A one-dimensional cluster ABC with contact forces

The real line holds one particle A of mass 1, one particle B of mass 4 and one particle C of mass 2. H = Σpᵢ²/2mᵢ + Σgᵢⱼδ(xᵢ − xⱼ) over three pairs (ħ = 1), where g(AB) = −4, g(AC) = −1 and g(BC) = −3. Is ABC stable, and where is the bottom E of its spectrum?

Decimal bounds, including those on the margin of stability, are rounded outwards (lower ones down, upper ones up). Percentages come from the printed bounds.

A pair of reduced mass μ has the cusp exp(−κ|x|), with κ = −μg: κ(AB) = 4 × 4/5 = 16/5, κ(AC) = 1 × 2/3 = 2/3 and κ(BC) = 3 × 4/3 = 4. So AB is bound at −½ × 16/5 × 4 = −32/5, AC is bound at −½ × 2/3 × 1 = −1/3 and BC is bound at −½ × 4 × 3 = −6.

Hall–Post: the internal kinetic energy is the sum of the pairs' relative ones with weights (mᵢ + mⱼ)/7, and each weight divides that pair's energy. That gives E ≥ −(32/5)/(5/7) − (1/3)/(3/7) − 6/(6/7) = −3766/225 ≥ −16.7378.

Barta: E is at least the least Hψ/ψ of any positive ψ. The product ψ of the three cusps cancels every δ, and decays in each gap at the rate a = Σκ of the pairs spanning it. With vᵢ = −∂ᵢ ln ψ/mᵢ, the three orderings up to reflection have
ordering | a | v | Hψ/ψ = −Σ½mv² | probability
ABC | 58/15, 14/3 | −58/15, −1/5, 7/3 | −1682/225 − 2/25 − 49/9 = −13 | 27/59
ACB | 58/15, 36/5 | −58/15, −5/3, 9/5 | −1682/225 − 25/9 − 162/25 = −251/15 | 35/118
BAC | 36/5, 14/3 | −9/5, 38/15, 7/3 | −162/25 − 722/225 − 49/9 = −227/15 | 29/118
The least value, in ACB, proves E ≥ −251/15 ≥ −16.7334. The probabilities go as 1/Πa, and averaging gives E ≤ −12949/885 ≤ −14.6316.

The v need not be a gradient. Squaring ∂ᵢ + mᵢvᵢ proves E ≥ −max Σ½mv² whenever the separation speeds of two neighbours, before and after their exchange, add up to at least −2g: 8 for AB, 2 for AC and 6 for BC. The optimum rounds to this, with v reversed and negated in mirror images.
ordering | v | Σ½mv²
ABC | −4.07, −0.24, 2.51 | 14.69775
ACB | −3.61, −1.56, 1.69 | 14.66185
BAC | −1.77, 2.4, 2.35 | 14.6683
In ABC, for instance, AB has 3.83 + 4.17 = 8 with BAC and BC has 2.75 + 3.25 = 6 with ACB. Hence E ≥ −14.69775.

For an upper bound, let the rate in a gap depend freely on the two groups that it separates: a = 3.9 for A–BC, 7.1 for B–AC and 4.8 for C–AB.
ordering | probability | v | Σ½mv² | contacts Σga
ABC | 0.4494 | −3.9, −0.225, 2.4 | 13.47 | −15.6 − 14.4 = −30
ACB | 0.3038 | −3.9, −1.6, 1.775 | 16.47 | −3.9 − 21.3 = −25.2
BAC | 0.2468 | −1.775, 2.3, 2.4 | 14.71 | −28.4 − 4.8 = −33.2
The unrounded entries give E ≤ −14.6479, and sums of 3, 8 and 24 such functions give −14.6521, −14.6596 and −14.6608 (0.37 s).

Against E ≤ −14.6608, relative gaps are 14% for Hall–Post, 14% for Barta and 0.12% for the unrounded v, whose bound is −14.6790 (5 ms). Uncertified, the optimum's multipliers (and the trial state) give probability 0.432 (0.441) to ABC, 0.321 (0.312) to ACB and 0.247 (0.247) to BAC, while ⟨δ⟩ is 3.51 (3.50) for AB, 2.32 (2.35) for AC and 4.33 (4.32) for BC.

Thresholds are −32/5 for C + AB, −6 for A + BC and −1/3 for B + AC. So ABC is stable, by at least 8.2608 and at most 8.2790, against C + AB.